Local energies for two electrons on a graph of six sites and ten bonds

The bonds ⟨ij⟩ are 1–2, 1–3, 1–4, 2–3, 2–4, 3–5, 3–6, 4–5, 4–6, 5–6. An up and a down electron hop with amplitude −t, and have energy U on the same site and V on bonded sites. Enclose the lowest eigenvalue E₀ for
  (a) t = 1 on 1–2, 5–6 and 3 elsewhere; U = 4; V = −1
  (b) t = 1; U = 4; V = 0
  (c) t = 2; U = −8; V = 3

Bounds are rounded outwards (lower ones down, upper ones up). Percentages come from the rounded numbers as printed.

(a) Let ψ depend on the particles' sites, in the order named. No off-diagonal element is positive, so by Perron–Frobenius some ground state is nonnegative and has every symmetry. Up to the site permutations (1 5 2 6), (1 2) and (3 4), and exchanging the electrons, the amplitudes (with their weights) are ψ₁ on [1,1] (4), ψ₂ on [1,2] (4), ψ₃ on [1,3] (16), ψ₄ on [1,5] (8), ψ₅ on [3,3] (2), ψ₆ on [3,4] (2). The weight w counts the configurations that share an amplitude. H is symmetric for the squared norm Σ wψ², and ⟨H⟩ = Σ wψ(Hψ)/Σ wψ². On the amplitudes, H acts as
  (Hψ)₁ = 4ψ₁ − 2ψ₂ − 12ψ₃
  (Hψ)₂ = −2ψ₁ − ψ₂ − 12ψ₃
  (Hψ)₃ = −3ψ₁ − 3ψ₂ − 2ψ₃ − 6ψ₄ − 3ψ₅ − 3ψ₆
  (Hψ)₄ = −12ψ₃ − 2ψ₄
  (Hψ)₅ = −24ψ₃ + 4ψ₅
  (Hψ)₆ = −24ψ₃
The row sums are −10, −15, −20, −14, −20, −24, so E₀ ≥ −24 (Gershgorin).

For any positive ψ, the lowest level is a weighted average of the entry-by-entry ratios Hψ/ψ, as the overlap of ψ with that nonnegative ground state shows. So the least ratio is a lower bound (Barta), while ⟨H⟩ is an upper bound. ψ = (3, 3, 4, 3, 5, 5) gives Hψ = (−42, −57, −74, −54, −76, −96), with ratios −14, −19, −18.5, −18, −15.2, −19.2. The least gives E₀ ≥ −96/5 = −19.2, and ⟨H⟩ = (−504 − 684 − 4736 − 1296 − 760 − 960)/(36 + 36 + 256 + 72 + 50 + 50) = −17.88.

ψ = (8, 10, 12, 9, 13, 16) gives Hψ = (−132, −170, −219, −162, −236, −288), with ratios of about −16.5, −17, −18.25, −18, −18.15, −18. The least gives E₀ ≥ −73/4 = −18.25, and ⟨H⟩ = (−4224 − 6800 − 42048 − 11664 − 6136 − 9216)/(256 + 400 + 2304 + 648 + 338 + 512) ≤ −17.9650.

ψ = (37, 47, 60, 45, 66, 80) gives Hψ = (−666, −841, −1080, −810, −1176, −1440), with ratios of about −18, −17.89, −18, −18, −17.82, −18. The least gives E₀ ≥ −18, and ⟨H⟩ = (−98568 − 158108 − 1036800 − 291600 − 155232 − 230400)/(5476 + 8836 + 57600 + 16200 + 8712 + 12800) ≤ −17.9769.

Hence −18 ≤ E₀ ≤ −17.9769, a gap of 0.14% of the trial energy's depth below the best unsymmetrized configuration (at −1). Numerically (uncertified) E₀ ≈ −17.9771, so the lower bound has over 99% of the slack.

(b) Now
  (Hψ)₁ = 4ψ₁ − 2ψ₂ − 4ψ₃
  (Hψ)₂ = −2ψ₁ − 4ψ₃
  (Hψ)₃ = −ψ₁ − ψ₂ − ψ₃ − 2ψ₄ − ψ₅ − ψ₆
  (Hψ)₄ = −4ψ₃ − 2ψ₄
  (Hψ)₅ = −8ψ₃ + 4ψ₅
  (Hψ)₆ = −8ψ₃
The row sums are −2, −6, −7, −6, −4, −8, so E₀ ≥ −8.

ψ = (3, 4, 5, 5, 4, 6) gives Hψ = (−16, −26, −32, −30, −24, −40), with ratios of about −5.33, −6.5, −6.4, −6, −6, −6.67. The least gives E₀ ≥ −20/3 ≥ −6.6667, and ⟨H⟩ = (−192 − 416 − 2560 − 1200 − 192 − 480)/(36 + 64 + 400 + 200 + 32 + 72) = −420/67 ≤ −6.2686.

ψ = (8, 12, 14, 13, 11, 18) gives Hψ = (−48, −72, −89, −82, −68, −112), with ratios of about −6, −6, −6.36, −6.31, −6.18, −6.22. The least gives E₀ ≥ −89/14 ≥ −6.3572, and ⟨H⟩ = (−1536 − 3456 − 19936 − 8528 − 1496 − 4032)/(256 + 576 + 3136 + 1352 + 242 + 648) ≤ −6.2776.

ψ = (33, 48, 59, 55, 46, 75) gives Hψ = (−200, −302, −371, −346, −288, −472), with ratios of about −6.06, −6.29, −6.29, −6.29, −6.26, −6.29. The least gives E₀ ≥ −472/75 ≥ −6.2934, and ⟨H⟩ = (−26400 − 57984 − 350224 − 152240 − 26496 − 70800)/(4356 + 9216 + 55696 + 24200 + 4232 + 11250) ≤ −6.2794.

Hence −6.2934 ≤ E₀ ≤ −6.2794, a gap of 0.22% of the trial energy's depth below the best unsymmetrized configuration (at 0). Numerically E₀ ≈ −6.2796, so the lower bound has 99% of the slack.

(c) Now
  (Hψ)₁ = −8ψ₁ − 4ψ₂ − 8ψ₃
  (Hψ)₂ = −4ψ₁ + 3ψ₂ − 8ψ₃
  (Hψ)₃ = −2ψ₁ − 2ψ₂ + ψ₃ − 4ψ₄ − 2ψ₅ − 2ψ₆
  (Hψ)₄ = −8ψ₃ − 4ψ₄
  (Hψ)₅ = −16ψ₃ − 8ψ₅
  (Hψ)₆ = −16ψ₃
The row sums are −20, −9, −11, −12, −24, −16, so E₀ ≥ −24.

ψ = (2, 1, 1, 1, 2, 1) gives Hψ = (−28, −13, −15, −12, −32, −16), with ratios −14, −13, −15, −12, −16, −16. The least gives E₀ ≥ −16, and ⟨H⟩ = (−224 − 52 − 240 − 96 − 128 − 32)/(16 + 4 + 16 + 8 + 8 + 2) = −386/27 ≤ −14.2962.

ψ = (14, 7, 8, 6, 20, 9) gives Hψ = (−204, −99, −116, −88, −288, −128), with ratios of about −14.57, −14.14, −14.5, −14.67, −14.4, −14.22. The least gives E₀ ≥ −44/3 ≥ −14.6667, and ⟨H⟩ = (−11424 − 2772 − 14848 − 4224 − 11520 − 2304)/(784 + 196 + 1024 + 288 + 800 + 162) ≤ −14.4720.

ψ = (49, 24, 28, 22, 69, 31) gives Hψ = (−712, −348, −406, −312, −1000, −448), with ratios of about −14.53, −14.5, −14.5, −14.18, −14.49, −14.45. The least gives E₀ ≥ −712/49 ≥ −14.5307, and ⟨H⟩ = (−139552 − 33408 − 181888 − 54912 − 138000 − 27776)/(9604 + 2304 + 12544 + 3872 + 9522 + 1922) ≤ −14.4723.

Hence −14.5307 ≤ E₀ ≤ −14.4723, a gap of 0.90% of the trial energy's depth below the best unsymmetrized configuration (at −8). Numerically E₀ ≈ −14.4733, so the lower bound has 98% of the slack.